A band-filling lower bound for the Hubbard model on the zigzag ladder at n = 1

Spin-½ electrons move on an infinite one-dimensional lattice. The bonds are of two types:
  α (first neighbours): j–(j+1), with t = 1
  β (second neighbours): j–(j+2), with t = −1
Each site has four bonds.

  H = −Σ_bonds t T_ij + Σ_sites U d_i,

with T_ij = Σ_σ (c†_iσ c_jσ + h.c.), n_i = n_i↑ + n_i↓ and d_i = n_i↑ n_i↓. Here U = 4. There is n = 1 electron per site, and e is the ground-state energy per site. How well does Pauli's principle for the Hubbard operators bound e?

Bounds are rounded outwards (lower ones down, upper ones up). Gaps and percentages come from the printed numbers.

All sites are equivalent, so a ground state averaged over lattice symmetries and spin rotations has ⟨n_iσ⟩ = 1/2. Split c_σ into ξ_σ = c_σ(1 − n_−σ) and η_σ = c_σ n_−σ. Their mean anticommutators are 1/2 and 1/2, with no cross term. On a site Σ_σ η†η = 2d and ξ†η = 0, so for any μ and λ, H − μN is a quadratic form in (ξ, η). Each level ε of the hopping matrix gives it the block [[ε − μ, ε − λ], [ε − λ, ε − μ + 2]]. Since 0 ≤ A†A ≤ {A, A†} for any sum A of these operators, the matching block of occupations lies between 0 and diag(1/2, 1/2). Its least energy f is the sum of the negative eigenvalues of that diagonal matrix times the form's block. They solve E² − τE + D = 0, with τ the product's trace and D its determinant. With both spins,
  e ≥ μ + 2 avg f(ε),
where avg is the mean over the levels.

The band is ε = −2 cos k + 2 cos 2k. Let w sum the products of t over the walks of j steps from the origin to each site. By j:
    1: −1 on (−2), (2); 1 on (−1), (1). Σw² = 4.
    2: 4 on (0); −2 on (−3), (−1), (1), (3); 1 on (−4), (−2), (2), (4). Σw² = 36.
    3: −9 on (−2), (2); 9 on (−1), (1); −6 on (0); 4 on (−3), (3); 3 on (−5), (5); −3 on (−4), (4); −1 on (−6), (6). Σw² = 430.
    4: 36 on (0); −28 on (−1), (1); −24 on (−3), (3); 22 on (−2), (2); 17 on (−4), (4); −8 on (−5), (5); 6 on (−6), (6); −4 on (−7), (7); 1 on (−8), (8). Σw² = 5796.
    5: 110 on (−1), (1); −105 on (−2), (2); −100 on (0); 75 on (−3), (3); −60 on (−4), (4); 51 on (−5), (5); −30 on (−6), (6); 15 on (−7), (7); −10 on (−8), (8); 5 on (−9), (9); −1 on (−10), (10). Σw² = 82404.
    6: 430 on (0); −390 on (−1), (1); 345 on (−2), (2); −326 on (−3), (3); 261 on (−4), (4); −180 on (−5), (5); 136 on (−6), (6); −96 on (−7), (7); 51 on (−8), (8); −26 on (−9), (9); 15 on (−10), (10); −6 on (−11), (11); 1 on (−12), (12). Σw² = 1203246.
The moment M_j = avg ε^j is (−1)^j w at the start, and M_2j = Σw². These and longer walks give M_1 = 0, M_2 = 4, M_3 = 6, M_4 = 36, M_5 = 100, M_6 = 430, M_7 = 1470 and M_8 = 5796.

A site's |t| add up to 4, so x = ε/4 lies in [−1, 1], and any polynomial p(x) ≤ f there gives a bound. It suffices that p ≤ 0, p ≤ τ and p² − τp + D ≥ 0, which exact root isolation confirms. The mean of x^j is M_j/4^j, shown rounded where it is long.
  μ = 0.8, λ = 0: τ = ε + 0.2, D = 0.1ε − 0.24, p = −1.79x² + 2x − 0.571, and 0.8 + 2(−0.571 − 1.79 × 0.25) gives e ≥ −1.2370.
  μ = 0.6, λ = −0.6: τ = ε + 0.4, D = −0.1ε − 0.3, p = −0.037x⁴ + 1.15x³ − 2.019x² + 1.187x − 0.436, and 0.6 + 2(−0.436 − 2.019 × 0.25 + 1.15 × 0.09375 − 0.037 × 0.14063) gives e ≥ −1.0763.
  μ = 0.7, λ = −0.4: τ = ε + 0.3, D = −0.05ε − 0.2675, p = −1.11x⁶ − 0.448x⁵ + 2.513x⁴ + 0.822x³ − 2.927x² + 1.416x − 0.409, and 0.7 + 2(−0.409 − 2.927 × 0.25 + 0.822 × 0.09375 + 2.513 × 0.14063 − 0.448 × 25/256 − 1.11 × 0.10498) gives e ≥ −1.0412.
For the last, with each entry rounded from its exact value:
ε | τ | D | roots | f | p
−4 | −3.700 | −0.068 | −3.718, 0.018 | −3.718 | −3.723
−3 | −2.700 | −0.118 | −2.743, 0.043 | −2.743 | −2.760
−2 | −1.700 | −0.168 | −1.793, 0.093 | −1.793 | −1.798
−1 | −0.700 | −0.218 | −0.933, 0.233 | −0.933 | −0.949
0 | 0.300 | −0.268 | −0.389, 0.689 | −0.389 | −0.409
1 | 1.300 | −0.318 | −0.210, 1.510 | −0.210 | −0.216
2 | 2.300 | −0.368 | −0.150, 2.450 | −0.150 | −0.204
3 | 3.300 | −0.418 | −0.122, 3.422 | −0.122 | −0.155
4 | 4.300 | −0.468 | −0.106, 4.406 | −0.106 | −0.143

Upper bounds come from trial states. Uncorrelated sites, filled at random so as to minimize just the on-site terms, have energy 0. A Hartree–Fock state in a quadrupled cell (local spins up to 0.32, hardly any net spin) gives e ≤ −0.6720. Matrix-product states of bond dimension 16, 40 and 100 give e ≤ −0.7433, −0.7757 and −0.7879. A gap is the distance from a lower bound to −0.7879, relative to the energy 0.7879 gained over the uncorrelated sites.

Higher degrees use longer walks:
highest degree allowed | μ | λ | lower bound | gap | seconds
2 | 0.8 | 0 | −1.2370 | 57% | 0.3
4 | 0.6 | −0.6 | −1.0763 | 37% | 0.5
6 | 0.7 | −0.4 | −1.0412 | 32% | 0.5
8 | 0.6 | −0.45 | −1.0100 | 28% | 0.2
12 | 0.66 | −0.44 | −1.0073 | 28% | 0.6
16 | 0.5 | −0.45 | −1.0065 | 28% | 0.9
24 | 0.6 | −0.45 | −1.0064 | 28% | 3

Bounding the two parts of H separately gives −1.6006 for the free band (at degree 24) and 0 for the on-site term, a gap of 103%. The table's last row closes 73% of that. With λ = μ, so that no multiple of ξ†η = 0 is added to H − μ Σ c†c, degree 24 gives −1.2872 in place of −1.0064.

Anderson's bound instead spreads one cell of H − μN over equivalent terms of an operator h on the sites 0 1 2 3 4 5, numbered from 1, and takes its lowest level over all particle numbers. The best weights, at μ = 1.67, round to
  h = −0.21(T_12 + T_56)/2 − 0.49(T_23 + T_45)/2 − 0.3 T_34 + 0.41(T_13 + T_46)/2 + 0.59(T_24 + T_35)/2 + 0.48(d_1 + d_6)/2 + 1.01(d_2 + d_5)/2 + 2.51(d_3 + d_4)/2 − 0.14(n_1 + n_6)/2 − 0.5(n_2 + n_5)/2 − 1.03(n_3 + n_4)/2.
With 0, 1, 2, … electrons the lowest levels are about 0.00, −0.88, −1.66, −2.14, −2.52, −2.621, −2.639, −2.613, −2.47, −2.17, −1.82, −0.70, 0.66. The proved minimum gives e ≥ −2.6388 + 1.67 = −0.9688. A separate certificate, not shown, has less rounded coefficients, and its own minimum over all particle numbers gives −0.9668.
Below, U varies, and new upper bounds are from mean-field states.
U | separate parts | degree 24 | cluster | upper bound
1 | −1.6006 | −1.3886 | −1.5230 | −1.3415
2 | −1.6006 | −1.2323 | −1.3137 | −1.0915
4 | −1.6006 | −1.0064 | −0.9668 | −0.7879
8 | −1.6006 | −0.7243 | −0.5577 | −0.3611
16 | −1.6006 | −0.4456 | −0.2785 | −0.1856
The cluster beats the degree-24 bound at U = 4, 8 and 16.

Result: −0.9668 ≤ e ≤ −0.7879, a gap of 23%. The lower bound comes from the separate certificate for the cluster. The best mean-field energy found, −0.6720, is too high by 0.1159 to 0.2948.